Two qubits with ZZ coupling, and one mode with transverse coupling

With Pauli matrices X, Y, Z and an untruncated oscillator a, in units of a's quantum,
H = 1.5Z₁ + 3Z₂ + 0.25Z₁Z₂ + a†a + 0.5X₂(a + a†).
Bound the ground energy E from below, by sums of squares and by constraints on the ground state's moments.

Bounds are rounded outwards (lower ones down, upper ones up). Gaps and percentages come from the printed numbers, unless stated otherwise.

H is real and commutes with Z₁ and Z₂(−1)^(a†a). A Ritz state with up to 6 quanta gives E ≤ −4.28978813, which is S ≈ 0.0398 below the uncoupled level at −4.250. Dropping the square A†A with A = 0.5X₂ + a leaves −0.25 + 1.5Z₁ + 3Z₂ + 0.25Z₁Z₂, so E ≥ −4.5000, a gap of 5.3 S.

Any other squares A†A may be dropped too, if what remains acts on the qubits alone. Letting A combine a, a† and qubit operators of the same symmetry gives −4.29024, closing 99.8% of that gap. No single further pair of terms, a Pauli operator times a lowering and a raising operator, gains much.

Rounded, such a certificate is H = R + Σ Qᵢⱼvᵢ†vⱼ, with Q positive semidefinite and given by its lower triangle:
v = (X₂, iY₂, Z₁X₂, iZ₁Y₂, a, a†),
Q = [0.91; −0.64, 0.734; 0.052, 0.107, 0.595; 0.186, −0.004, −0.443, 0.617; 0.381, −0.114, 0.092, 0.096, 0.965; 0.119, −0.114, −0.092, 0.096, 0, 0.035].
Expanding reproduces H's terms with oscillators, here up to adjoints:
X₂a: 0.381 + 0.119 = 0.5
a†a: 0.965 + 0.035 = 1
iY₂a: 0.114 − 0.114 = 0
Z₁X₂a: 0.092 − 0.092 = 0
iZ₁Y₂a: −0.096 + 0.096 = 0
What remains is R = −2.891 + 1.404Z₁ + 0.834Z₂ + 0.836Z₁Z₂, whose lowest eigenvalue gives E ≥ −4.297. This short version closes 97% of the first gap.

Allowing every A that is linear in the oscillator is the same as minimizing ⟨H⟩ over moments of degree 2 with all ⟨A†A⟩ ≥ 0, and gives −4.289802. An eigenstate also has ⟨[H, O]⟩ = 0, which that optimum violates. Of the most violated cases, these four gain most, with shares from unrounded bounds:
[H, X₂a] = −0.5 − X₂a + 6iY₂a + 0.5iZ₁Y₂a has the mean 2.1e-4. Imposed alone, it closes under 1% of what is left.
[H, Z₁X₂a] = −0.5Z₁ + 0.5iY₂a − Z₁X₂a + 6iZ₁Y₂a has the mean −2.1e-4. Imposed alone, it closes under 1% of what is left.
[H, iY₂a] = −0.5Z₂ + 6X₂a − iY₂a + 0.5Z₁X₂a − Z₂a² − Z₂a†a has the mean 2.2e-4. Imposed alone, it closes under 1% of what is left.
[H, iZ₁Y₂a] = −0.5Z₁Z₂ + 0.5X₂a + 6Z₁X₂a − iZ₁Y₂a − Z₁Z₂a² − Z₁Z₂a†a has the mean −2.2e-4. Imposed alone, it closes under 1% of what is left.
A ground state has ⟨O†[H, O]⟩ ≥ 0 as well, since O cannot lower its energy. One case limits the fourth moment:
O = a²: ⟨X₂a†²a + 2a†²a²⟩ ≤ 0.

In the table O runs over the products whose commutator fits the degree, and ⟨Oᵢ†[H, Oⱼ]⟩ is a positive matrix.
constraints | moments | lower bound | gap/S | time
degree 2: squares | 15 | −4.289802 | 3.5e-4 | 10 ms
and [H, O] | 15 | −4.2897928 | 1.2e-4 | 10 ms
and O†[H, O] | 15 | −4.2897928 | 1.2e-4 | 30 ms
degree 4: squares alone | 35 | −4.289802 | 3.5e-4 | 20 ms
and O†[H, O] for O = a² | 35 | −4.28978815 | 5.0e-7 | 20 ms
and [H, O] | 35 | −4.28978815* | 5.0e-7 | 20 ms
and O†[H, O] | 35 | −4.28978814* | 2.5e-7 | 40 ms
*Proved, but the solver was too inaccurate to tell whether these constraints give more.
Squares of degree 4 alone gain nothing, as their quartic terms cannot cancel. The solver's residuals are bounded with the ground state's ‖aᵏψ‖ ≤ 0.5ᵏ, which follows from taking those powers for O. Maximizing ⟨H⟩ under the last row's constraints gives E ≤ −4.2897881 with no trial state.

With ⟨H⟩ held below the Ritz bound, the sixth row encloses these moments of the equal mixture of ground states:
moment | first row's optimum (uncertified) | proved
⟨Z₁⟩ | −1.000 | [−1.0000, −0.9999]
⟨Z₂⟩ | −0.987 | [−0.9875, −0.9874]
⟨Z₁Z₂⟩ | 0.987 | [0.9874, 0.9875]
⟨X₂a⟩ | −0.082 | [−0.0824, −0.0823]
⟨a²⟩ | 0.041 | [0.0411, 0.0412]
⟨a†a⟩ | 0.008 | [0.0079, 0.0080]